Certified bond orders and spin densities of a seven-site cluster with nine bonds in the attractive Hubbard model

The seven sites have one orbital each, and the nine bonds are 1–2–3–4–5, 1–4, 2–5, 2–6, 2–7 and 4–6. The Hamiltonian is H = −t Σ hᵢⱼ + U Σ nᵢ↑nᵢ↓, where hᵢⱼ = Σσ (c†ᵢσ cⱼσ + h.c.) hops along a bond. Here t = 1 and U = −2, so energies are in units of t.

Consider the lowest state of this finite lattice model with five electrons and total spin S = Sᶻ = 1/2, or the equal mixture if there are several. We bound its expectation values of 12 local operators X, such as h₂₇, Sᶻ₁, n₁↑n₁↓ and S₂·S₇. A bond's order is ⟨hᵢⱼ⟩/2.

Bounds are rounded outwards (lower ones down, upper ones up, after a tiny safety margin that can shift even round values). Ratios and percentages come from the printed numbers.

The one-electron levels are ±2.921, ±0.685 and 0 (three times), so five free electrons leave an open shell, with one in the three orbitals at 0. A Lanczos vector of spin 1/2 over 735 determinants shows that the lowest doublet has ⟨H⟩ ≤ −9.5110, against −9.2614 for the best determinant found, a correlation energy of 0.2496. So that doublet's ⟨X⟩ lies between the least and greatest values over all moments that obey its ceiling on ⟨H⟩, make ⟨A†B⟩ a positive semidefinite matrix, and have ⟨A†Z⟩ = 0 for Z = Σnᵢ − 5 and the total Sᶻ − 1/2 and S⁺. They are also invariant under the 24 permutations of the sites that preserve H. A and B run over 1, cᵢσ, nᵢ, nᵢ↑nᵢ↓, cᵢ↑cᵢ↓ and the spins Sᵢ and the families below, together with adjoints, spin-rotated images and i ↔ j.

level | added | moments | ⟨H⟩ ≥ | room under the ceiling | room/correlation energy | seconds for all X
1 | nᵢ↓cᵢ↑ on the 7 sites | 140 | −9.9485 | 0.4375 | 175% | 1.8
2 | c†ⱼ↓cᵢ↑cᵢ↓ on the 9 bonds; nᵢcⱼ↑ on the 9 bonds | 372 | −9.6862 | 0.1752 | 70% | 6.1
3 | c†ᵢσ cⱼσ′ and cᵢσ cⱼσ′ on the 9 bonds; c†ₖ↓cᵢ↑cᵢ↓ on the 11 pairs i, k two bonds apart; nᵢcₖ↑ on the 11 pairs i, k two bonds apart; Sᶻᵢcⱼ↑ + S⁻ᵢcⱼ↓ on the 9 bonds | 910 | −9.5554 | 0.0444 | 18% | 53
4 | stationarity conditions, ⟨[H, A†B]⟩ = 0, true of any eigenstate, for A and B of the form cᵢ↑ or nᵢ↓cᵢ↑ | 910 | −9.5497 | 0.0387 | 16% | 53

Each end of each interval on ⟨X⟩ has its own verified certificate.

X | level 1 | level 2 | level 3 | level 4 | symmetry-averaged trial state
h₁₂ | [0.28, 0.84] | [0.39, 0.78] | [0.471, 0.681] | [0.528, 0.617] | 0.545
h₁₄ | [0.46, 0.94] | [0.55, 0.88] | [0.648, 0.832] | [0.703, 0.798] | 0.780
h₂₇ | [0.34, 1.80] | [0.74, 1.72] | [1.038, 1.625] | [1.128, 1.536] | 1.508
h₂₇ − h₁₂ | [−0.38, 1.43] | [0.05, 1.28] | [0.391, 1.132] | [0.519, 1.005] | 0.963
Sᶻ₁ | [−0.025, 0.145] | [0.006, 0.131] | [0.036, 0.121] | [0.040, 0.116] | 0.111
Sᶻ₂ | [−0.13, 0.32] | [−0.09, 0.22] | [−0.028, 0.131] | [0.001, 0.105] | 0.005
Sᶻ₄ | [−0.13, 0.35] | [−0.07, 0.25] | [−0.009, 0.156] | [0.025, 0.125] | 0.042
Sᶻ₇ | [−0.14, 0.41] | [−0.10, 0.26] | [−0.035, 0.162] | [0.001, 0.131] | 0.008
n₁↑n₁↓ | [0.01, 0.39] | [0.03, 0.29] | [0.066, 0.217] | [0.072, 0.211] | 0.092
n₇↑n₇↓ | [−0.01, 0.84] | [0.01, 0.70] | [0.117, 0.516] | [0.155, 0.441] | 0.337
S₁·S₂ | [−0.24, 0.10] | [−0.21, 0.09] | [−0.0472, −0.0050] | [−0.0397, −0.0132] | −0.0251
S₂·S₇ | [−0.37, 0.37] | [−0.33, 0.33] | [−0.194, −0.048] | [−0.157, −0.071] | −0.150

Level 2 proves that ⟨h₂₇⟩ > ⟨h₁₂⟩. Subtracting level 4's intervals of h₂₇ and h₁₂ would give [0.511, 1.008], 1.02 times as wide as bounding the difference itself. Stationarity narrows the intervals by 8% for n₁↑n₁↓ up to 58% for h₁₂.

A worse trial state raises the ceiling. At level 3 the interval for h₁₂ then grows like this:

ceiling raised by | room | interval | width/√room
0 | 0.0444 | [0.471, 0.681] | 1.0
0.04 | 0.0844 | [0.428, 0.713] | 0.98
0.1 | 0.1444 | [0.380, 0.746] | 0.96
0.7 | 0.7444 | [0.120, 0.893] | 0.90

From the first row to the third, the width goes as the room to the power 0.47, near the ½ expected if the least energy at fixed ⟨X⟩ is quadratic in ⟨X⟩.